Lower bounds from smaller clusters, for charges (+3, +3, −2, −2, −2) of masses (∞, 3, 1, 1, 1)

Five point charges move in continuous three-dimensional space, with H = Σ pᵢ²/2mᵢ + Σᵢ<ⱼ qᵢqⱼ/rᵢⱼ and ħ = 1. Particles 1 to 5 have charges +3, +3, −2, −2, −2 and masses ∞, 3, 1, 1, 1. E is the bottom of the spectrum. No exclusion principle is imposed, as if identical particles were bosons or all had different internal states. Labels such as 13 name groups of particles. Bound E by splitting H.

Bounds are rounded outwards (lower ones down, upper ones up). Gaps, and percentages of them, come from the printed numbers.

If H is split into pieces, E is at least the sum of their ground energies. An attraction −g/r with kinetic energy νk²/2, where the momentum k is conjugate to the separation, has the ground energy −g²/(2ν). An isolated pair has ν = 1/mᵢ + 1/mⱼ:
attracting pairs | g | ν | energy alone
13, 14, 15 | 6 | 1 | −18
23, 24, 25 | 6 | 4/3 | −13.5

Drop the repulsions (12, 34, 35, 45) and divide each particle's kinetic energy equally among its attractions. Rounded down, the pairs get ν₁₃ = ν₁₄ = ν₁₅ = 0.5; ν₂₃ = ν₂₄ = ν₂₅ = 11/18, so E ≥ −½[3 × 36/0.5 + 3 × 36/(11/18)] ≥ −196.37. Better, particle 2 gives 1/3 to 23, 1/3 to 24 and 1/3 to 25; 3 gives 0.56 to 13 and 0.44 to 23; 4 gives 0.56 to 14 and 0.44 to 24; 5 gives 0.56 to 15 and 0.44 to 25. Then ν₁₃ = ν₁₄ = ν₁₅ = 0.56; ν₂₃ = ν₂₄ = ν₂₅ = 0.5511, and E ≥ −½[3 × 36/0.56 + 3 × 36/0.5511] ≥ −194.42.

Any combination Σcₙpₙ with cⱼ − cᵢ = 1 (and c₁ = 0) is conjugate to the separation of i and j. A semidefinite program picks
k₁₃ = 0.169p₂ + p₃ + 0.058p₄ + 0.058p₅, ν₁₃ = 0.665
k₁₄ = 0.169p₂ + 0.058p₃ + p₄ + 0.058p₅, ν₁₄ = 0.665
k₁₅ = 0.169p₂ + 0.058p₃ + 0.058p₄ + p₅, ν₁₅ = 0.665
k₂₃ = −0.35p₂ + 0.65p₃ − 0.087p₄ − 0.087p₅, ν₂₃ = 0.751
k₂₄ = −0.35p₂ − 0.087p₃ + 0.65p₄ − 0.087p₅, ν₂₄ = 0.751
k₂₅ = −0.35p₂ − 0.087p₃ − 0.087p₄ + 0.65p₅, ν₂₅ = 0.751
To three decimals, Σνk² is 0.333p₂² + 0.998p₃² + 0.998p₄² + 0.998p₅² + 0.001p₂·p₃ + 0.001p₂·p₄ + 0.001p₂·p₅, and twice the kinetic energy is 0.333p₂² + p₃² + p₄² + p₅². Unrounded, the latter minus the former is positive semidefinite. So E ≥ −½[3 × 36/0.665 + 3 × 36/0.751] ≥ −153.11.

A triple can also keep part of a repulsion. Each takes a positive part of the kinetic form, which fixes its three ν (rounded here, with their shares of the isolated values; the rest of each is spent in triples that lack that pair). Its energy is at least inf (hφ)/φ for its Hamiltonian h and any φ > 0 (Barta). Here log φ is a polynomial of 255 terms in compactified distances, and Bernstein expansions verify the infimum. With optimized shares:
134 (and likewise 135, 145): potential −1.83/r₁₃ − 1.83/r₁₄ + 1.96/r₃₄, with ν₁₃ = 0.2363 (24%), ν₁₄ = 0.2363 (24%), ν₃₄ = 0.3020 (15%). Its pair 13 alone would have −7.086, and the triple is above −7.195.
234 (and likewise 235, 245): potential −1.71/r₂₃ − 1.71/r₂₄ + 2.04/r₃₄, with ν₂₃ = 0.2640 (20%), ν₂₄ = 0.2640 (20%), ν₃₄ = 0.0079 (0.40%). Its pair 23 alone would have −5.538, and the triple is above −5.573.
123 (and likewise 124, 125): potential −2.34/r₁₃ − 2.58/r₂₃ + 3/r₁₂, with ν₁₃ = 0.4002 (40%), ν₂₃ = 0.4820 (36%), ν₁₂ = 0.0038 (1.1%). Its pair 23 alone would have −6.905, and the triple is above −6.990.
So E ≥ −3 × 7.195 − 3 × 5.573 − 3 × 6.990 ≥ −59.28.

From above, 300 correlated Gaussians give E ≤ −42.20, in ball arithmetic. Relative to that energy:
pieces | E ≥ | gap | seconds
pairs, equal shares | −196.37 | 365% | –
pairs, tuned shares | −194.42 | 361% | –
pairs, mixed momenta | −153.11 | 263% | 0.03
triples | −59.28 | 40% | 75
Thus −59.28 ≤ E ≤ −42.20, from the row for triples. Triples close 85% of the gap that pairs leave.

The rest is uncertified. The triples' own trial energies add up to −58.69, so up to about 3.5% of their gap comes from bounding them, and the rest from the splitting. With the repulsions dropped, the best triples would give about −146. In the Gaussian state the repulsion is 24.2 (12) and 30.7 (34, 35, 45), or 49% of the pairs' gap of 110.91. Each triple's mean in that state exceeds its bound. The last column is the loss, relative to |E|, of the best splitting without that triple and its copies.
triple | mean | excess, over all copies | loss without it
134 (×3) | −5.430 | 5.295 | 34%
234 (×3) | −3.038 | 7.605 | 30%
123 (×3) | −5.599 | 4.173 | 86%

The relaxations' optimal ⟨1/r⟩, beside the Gaussian state's:
pairs | coupling | pairs' optimum | triples' optimum | Gaussians
12 | +9 | dropped | 1.9 | 2.69
13, 14, 15 | −6 | 9.02 | 4.3 | 4.28
23, 24, 25 | −6 | 7.99 | 3.7 | 3.46
34, 35, 45 | +4 | dropped | 0.79 | 2.56